A moment bootstrap for the attractive Hubbard model on the square lattice at n = 1

Spin-½ electrons move on an infinite two-dimensional lattice. The bond vectors, in the lattice basis, are (1,0), (0,1). Each site has four bonds.

  H = −Σ_bonds t T_ij + Σ_sites (U/2) q_i²,

with T_ij = Σ_σ (c†_iσ c_jσ + h.c.) and q_i = n_i − 1. Here t = 1 and U = −4. There is n = 1 electron per site, and e is the ground-state energy per site. Which families of operators raise the lower bound on e most?

Bounds on e are rounded outwards (lower ones down, upper ones up). Gaps and percentages come from the rounded bounds.

For any operators O_a, the matrix ⟨O_a† O_b⟩ is positive semidefinite. The expectation values (moments) of a ground state averaged over the symmetries of H, particle–hole included, obey this. So the least energy of all symmetric moments that do, and that have the given density, is a lower bound, which a sum of squares certifies. Sites are named by position, so 10 is the site at (1,0). The equation of motion
  [c↑(11), H] = −[c↑(01) + c↑(10) + c↑(12) + c↑(21)] − 4(n↓(11) − ½) c↑(11)
suggests which O to try.

Positive density matrices on single bonds, kept throughout, give e ≥ −5.1232. At that optimum the amplitudes g = ⟨c†_i↑ c_j↑⟩ around a site have Σg² = 4 × 0.485² ≈ 0.941, above Pauli's limit ⟨n↑⟩(1 − ⟨n↑⟩) = 0.500 × 0.500 ≈ 0.250. Operators are taken from windows: those of radius 0 to 2, counted in bonds, around the sites 00 01 02 10 11 hold 5, 14 and 27 sites. Taking as O every c_i and c†_i in the largest window gives −3.6115. That optimum has Σg² = 4 × 0.2134² ≈ 0.182. The site is empty, spin up, spin down or doubly occupied with probabilities 0.476, 0.024, 0.024 and 0.476, for which Cauchy–Schwarz allows 0.024(√0.476 + √0.476)² ≈ 0.046, so no state has these moments. Adding b_iσ = (2n_i,−σ − 1)c_iσ gives −3.0452. With windows of radius 0, 1 and 2 this bound is −3.4019, −3.0805 and −3.0452.

Upper bounds come from trial states. Uncorrelated sites, filled at random so as to minimize just the on-site terms, have energy −2. A BCS state (on-site pair amplitudes up to 0.35) gives e ≤ −2.7969. Separate strips holding 7/8 of the bonds, in matrix-product states of bond dimension 120, give e ≤ −2.7624. A gap is the distance from a lower bound to −2.7969, relative to the energy −2 + 2.7969 = 0.7969 gained over the uncorrelated sites.

Each round now tries every remaining family and keeps the best. One-site operators fill the window of radius 2, and the others that of radius 1, which has 19 bonds. Here a pair i, j is a bond; a triple i, j, k is any three connected sites; S is the spin. Adjoints and all spin components are included. The 4-site ρ is the density matrix of the sites 00 01 10 11. A ground state also has ⟨[H, O]⟩ = 0, which is tried for number-conserving O of low degree whose equation needs no new moments. Each entry is the rise of the rounded lower bound, in percent of the distance 0.2483 from −3.0452 to the upper bound, and 0 stands for anything under 0.05.
family | new moments at first | round 1 | round 2 | round 3 | round 4 | round 5 | round 6
{n_i, n_i², S_i, c†_i c_j} | 139 | 0 | 0.9 | 0 | 0.2 | 0 | 0
{c_i c_i, c_i c_j} | 53 | 0 | 0 | 0 | 0.1 | 0.2 | 0
q_i c_j | 67 | 8.0 | kept | kept | kept | kept | kept
S_i c_j | 92 | 7.5 | 5.6 | 1.6 | kept | kept | kept
c†_i c_j c_j | 67 | 3.4 | 16.7 | kept | kept | kept | kept
q_i q_j | 20 | 0 | 0 | 0 | 0 | 0 | 0
S_i b_j | 92 | 7.9 | 2.9 | 0.3 | 1.1 | 0.8 | 1.0
c_i c_j c_k | 217 | 0 | 0 | 0 | 0 | 0 | 0
4-site ρ | 96 | 0 | 1.3 | 1.2 | 1.4 | 1.6 | kept
⟨[H, O]⟩ = 0 | 0 | no equations | no equations | no equations | 2.5 | kept | kept
Once q_i c_j is in, the gain from c†_i c_j c_j grows from 3.4% to 16.7%. Once S_i c_j is in, the gain from ⟨[H, O]⟩ = 0 grows from 0% to 2.5%. Most of what S_i c_j offered in round 2 is also supplied by c†_i c_j c_j.

In the ladder each row adds to those above it. The last columns are some uncertified means at one optimum. Sums and limits use their unrounded values.
added | moments | largest matrix | seconds for this solve alone | lower bound | gap | q_i² | T_ij | S_i·S_j | Σg² | its Cauchy–Schwarz limit
bonds only | 7 | 4 | <0.1 | −5.1232 | 292% | 0.621 | 1.940 | −0.284 | 0.941 | 0.235
c_i | 15 | 27 | <0.1 | −3.6115 | 102% | 0.952 | 0.854 | −0.036 | 0.182 | 0.046
b_i | 32 | 54 | <0.1 | −3.0452 | 31% | 0.787 | 0.735 | −0.077 | 0.135 | 0.167
q_i c_j | 99 | 92 | 0.2 | −3.0254 | 29% | 0.777 | 0.736 | −0.064 | 0.135 | 0.174
c†_i c_j c_j | 203 | 130 | 0.4 | −2.9840 | 23% | 0.746 | 0.746 | −0.060 | 0.139 | 0.189
S_i c_j | 369 | 168 | 0.9 | −2.9801 | 23% | 0.744 | 0.746 | −0.036 | 0.139 | 0.191
⟨[H, O]⟩ = 0 | 369 | 168 | 1 | −2.9739 | 22% | 0.734 | 0.753 | −0.038 | 0.142 | 0.195
4-site ρ | 446 | 168 | 1 | −2.9699 | 22% | 0.732 | 0.753 | −0.038 | 0.142 | 0.196
S_i b_j | 675 | 206 | 3 | −2.9675 | 21% | 0.731 | 0.753 | −0.040 | 0.142 | 0.197
all the others at once | 1073 | 206 | 3 | −2.9671 | 21% | 0.730 | 0.753 | −0.040 | 0.142 | 0.197
A spin with four neighbours has Σ_j S_i·S_j ≥ −1.5. In the row 'c_i', a site holds a spin with probability 0.048, which allows −0.072, yet the sum is −0.143. The later rows respect this to 0.01.

From the bound −2.9675 after round 6, leaving out c_i costs 0.2300; b_i costs 0.1374; c†_i c_j c_j costs 0.0359; q_i c_j costs 0.0301; S_i c_j costs 0.0124; ⟨[H, O]⟩ = 0 costs 0.0057; 4-site ρ costs 0.0044; S_i b_j costs 0.0024.

The gap 0.1702 of the best bound splits among the terms of H by the difference of their uncertified means:
term | coefficient per site | mean in the bound | in the best trial state | part of the gap
q_i² | −2 | 0.730 | 0.738 | −0.016
T_ij | −2 | 0.753 | 0.660 | 0.186

Result: −2.9671 ≤ e ≤ −2.7969, a gap of 21%.